An exciton in one subband of a thick well

The attraction v is the mean of 1/√(r² + z²) over a Gaussian separation z with standard deviation w = 0.1. In excitonic units the relative motion in the continuum plane has H = −½∇² + V, with V = −v. Enclose E, the lowest level with angular momentum m = 1.

Bounds are rounded outwards (lower ones down, upper ones up), and coefficients so as to lower each tangent and raise the parabola. Gaps and percentages come from the printed numbers.

On radial functions, with measure r dr, H = −½(d²/dr² + (1/r)d/dr) + 0.5/r² + V. Near 0, v ≈ 7.979 ln(0.2119/r), and far out v ≈ 1/r − 0.005/r³. Since V ≥ −1/r, the Coulomb level with no nodes, n = 3/2, gives E ≥ −1²/(2·1.5²) = −2/9. V is convex in 1/r, so it lies above its tangent at r = 2.2, −0.001 − 0.997/r. Hence E ≥ −0.001 − 0.997²/(2·1.5²) ≥ −0.2219. V is concave in r², so it lies below the parabola −0.3656 + 0.007249r² that touches at r = 4.1. Its frequency is ω = √0.014498, so E ≤ −0.3656 + 2ω ≤ −0.1247.

The positive function ψ = r (r + 1.5)^(0.0072) exp(−0.6648r) has
  Hψ/ψ = V − 0.22097952 + 0.99/r + 0.01198656/(r + 1.5) + 0.00357408/(r + 1.5)².
Interval arithmetic shows that this exceeds −0.223 everywhere, so by Barta's theorem E does too.
Some values, each from the unrounded v:
r | r·v | V | tangent | parabola | Hψ/ψ
0.09 | 0.765 | −8.50 | −11.1 | −0.366 | 2.28
0.3 | 0.954 | −3.18 | −3.32 | −0.365 | −0.0943
0.8 | 0.992 | −1.24 | −1.25 | −0.361 | −0.218
2 | 0.999 | −0.499 | −0.500 | −0.337 | −0.222
3 | 0.999 | −0.333 | −0.333 | −0.300 | −0.221
5 | 1.00 | −0.200 | −0.200 | −0.184 | −0.221
8 | 1.00 | −0.125 | −0.126 | 0.0983 | −0.221
20 | 1.00 | −0.0500 | −0.0509 | 2.53 | −0.221

Temple's E ≥ ⟨H⟩ − variance/(ρ − ⟨H⟩) needs a floor ρ under all but one level of m = 1. The tangent at r = 6.4, with n = 5/2, gives −0.0001 − 0.9997²/(2·2.5²) ≥ −0.0801. That is used as ρ. The trial φ = r (1 + 0.91r)exp(−0.91r) has Hφ = r (1.6562 − 0.3767855r)exp(−0.91r) + Vφ, so ⟨H⟩ ≈ 0.2070 − 0.4236 = −0.2166, the first term being kinetic, with variance 0.008665. Subtracting 0.008665/0.1365 gives E ≥ −0.281.

Lehmann's and Ritz's bounds from r (1 + αr)exp(−αr), with a geometric sequence of α chosen afresh in each row. The moments (uncertified) are Ritz's, and the variance is that of the mixture with the highest Temple bound. Gaps are relative to the binding at the best upper bound.
functions | first α | ratio | ⟨r⟩ | ⟨v⟩ | variance | lower | upper | gap/binding | seconds, given the α
1 | 0.91 | – | 2.97 | 0.424 | 0.0087 | −0.281 | −0.216 | 0.29 | 0.008
2 | 0.88 | 3 | 2.95 | 0.442 | 9.4e-4 | −0.2269 | −0.2201 | 0.031 | 0.01
3 | 0.88 | 3 | 2.95 | 0.442 | 4.1e-4 | −0.2231 | −0.2201 | 0.014 | 0.02
5 | 0.4 | 2 | 3.03 | 0.438 | 5.4e-5 | −0.22104 | −0.22066 | 0.0017 | 0.02
8 | 0.7 | 1.5 | 3.02 | 0.439 | 4.1e-6 | −0.220698 | −0.220678 | 9.1e-5 | 0.03
12 | 0.5 | 1.5 | 3.02 | 0.439 | 2.6e-7 | −0.22068173 | −0.22068156 | 7.7e-7 | 0.02

So −0.22068173 ≤ E ≤ −0.22068156. Half of the variance comes from r < 0.43 with one function, and from r < 9.0 with 12. Relative to the binding energy, the earlier lower bounds fall short of the best upper one by 0.70% (Coulomb), 0.55% (tangent) and 1.1% (Barta).

Varying w:
w | tangent | parabola | lower | upper
0.035 | −0.2223 | −0.1249 | −0.22201 | −0.22200
0.07 | −0.2221 | −0.1248 | −0.22142 | −0.22141
0.1 | −0.2219 | −0.1247 | −0.22069 | −0.22068
0.14 | −0.2216 | −0.1246 | −0.21946 | −0.21945
0.28 | −0.2191 | −0.1243 | −0.21385 | −0.21383